Frustrating spins 5/2 on a 6-site fragment of the face-centred cubic lattice

All 6 sites have spin s = 5/2. H = Σ J Sᵢ·Sⱼ over 9 bonds:
J = 4 on 1–6, 4–6
J = 3 on 1–3, 2–6, 3–4, 3–5
J = x on 1–2, 2–4, 3–6
As x rises from 0, bound the first point x* at which the ground state's total spin changes.

Bounds are rounded outwards (lower ones down, upper ones up), and the intercepts and slopes of the states' lines are rounded up. Percentages come from the printed bounds.

Write H = A + xB. For x ≤ 0, Lieb–Mattis applies to the sublattices {1,2,4,5} and {3,6}, of spins 4×5/2 = 10 and 2×5/2 = 5, so S = 5. Let E be the lowest energy with S = 5, and F that of the other 15 sectors. Certified diagonalization (0.6 s) gives, at x = 0:
S | multiplets | energy ≥ | slope ⟨B⟩ ≤
1 | 315 | −117.249 | 7.238
2 | 475 | −123.484 | 10.295
3 | 575 | −129.423 | 12.980
4 | 609 | −135.109 | 15.551
5 | 581 | −140.570 | 18.099
6 | 505 | −126.698 | 17.790
7 | 405 | −110.319 | 17.536
8 | 300 | −91.357 | 17.337
The 8 sectors left out have energy ≥ −110.651.

Split B into solvable pieces, with S(…) summing spins:
  S₂·S(1,4) ≥ −(5/2)×(5 + 1) = −15
  S₃·S₆ ≥ −(5/2)×(5/2 + 1) = −8.75
So B ≥ −15 − 8.75 = −23.75. By Weyl, F ≥ −135.109 − 23.75x while E's state at x = 0 gives E ≤ −140.569 + 18.099x, so x* ≥ 5.46/41.849 ≥ 0.130.

E and F are concave, so they lie above their chords and below their states' lines ⟨A⟩ + x⟨B⟩. The spin holds while one of E's lines is under F's chords, and has changed once one of F's lines is under E's chords. A coarse scan first finds the spin changed at x = 1.5, so start there.
x = 1.5: E ≥ −114.345 with line −138.577 + 16.156x, and F ≥ −119.304 (S = 2) with line −117.021 − 1.521x.
  −140.569 + 18.099x minus F's chord is −5.46 at 0 and 5.8835 at 1.5, so x* ≥ 1.5×5.46/11.3435 ≥ 0.72.
  −117.021 − 1.521x minus E's chord is 23.549 at 0 and −4.9575 at 1.5, so x* ≤ 1.5×23.549/28.5065 ≤ 1.24.
x = 1: E ≥ −122.768 with line −140.11 + 17.344x, and F ≥ −122.21 (S = 4) with line −132.73 + 10.522x.
  [0, 1] is safe: at worst, at 1, −122.766 < −122.210.
  −140.11 + 17.344x minus F's chord is −0.556 at 1 and 5.21 at 1.5, so x* ≥ 1 + 0.5×0.556/5.766 ≥ 1.048.
  −132.73 + 10.522x minus E's chord is 0.56 at 1 and −2.602 at 1.5, so x* ≤ 1 + 0.5×0.56/3.162 ≤ 1.089.
x = 1.1: E ≥ −121.041 with line −139.946 + 17.188x, and F ≥ −121.176 (S = 4) with line −132.349 + 10.158x.
  −139.946 + 17.188x minus F's chord is −0.548 at 1 and 0.1368 at 1.1, so x* ≥ 1 + 0.1×0.548/0.6848 ≥ 1.0800.
  −132.349 + 10.158x minus E's chord is 0.577 at 1 and −0.1342 at 1.1, so x* ≤ 1 + 0.1×0.577/0.7112 ≤ 1.0812.

So 1.0800 ≤ x* ≤ 1.0812. The width is 0.11% of the lower end, and Weyl's bound reached 12% of that end. Classical spins start to cant near 1.04. Further diagonalization finds a ground state with S = 4 at x = 1.09; S = 2 at x = 1.5; S = 1 at x = 3; S = 2 at x = 4.5 and 6; S = 3 at x = 9 and 15; S = 4 at x = 30.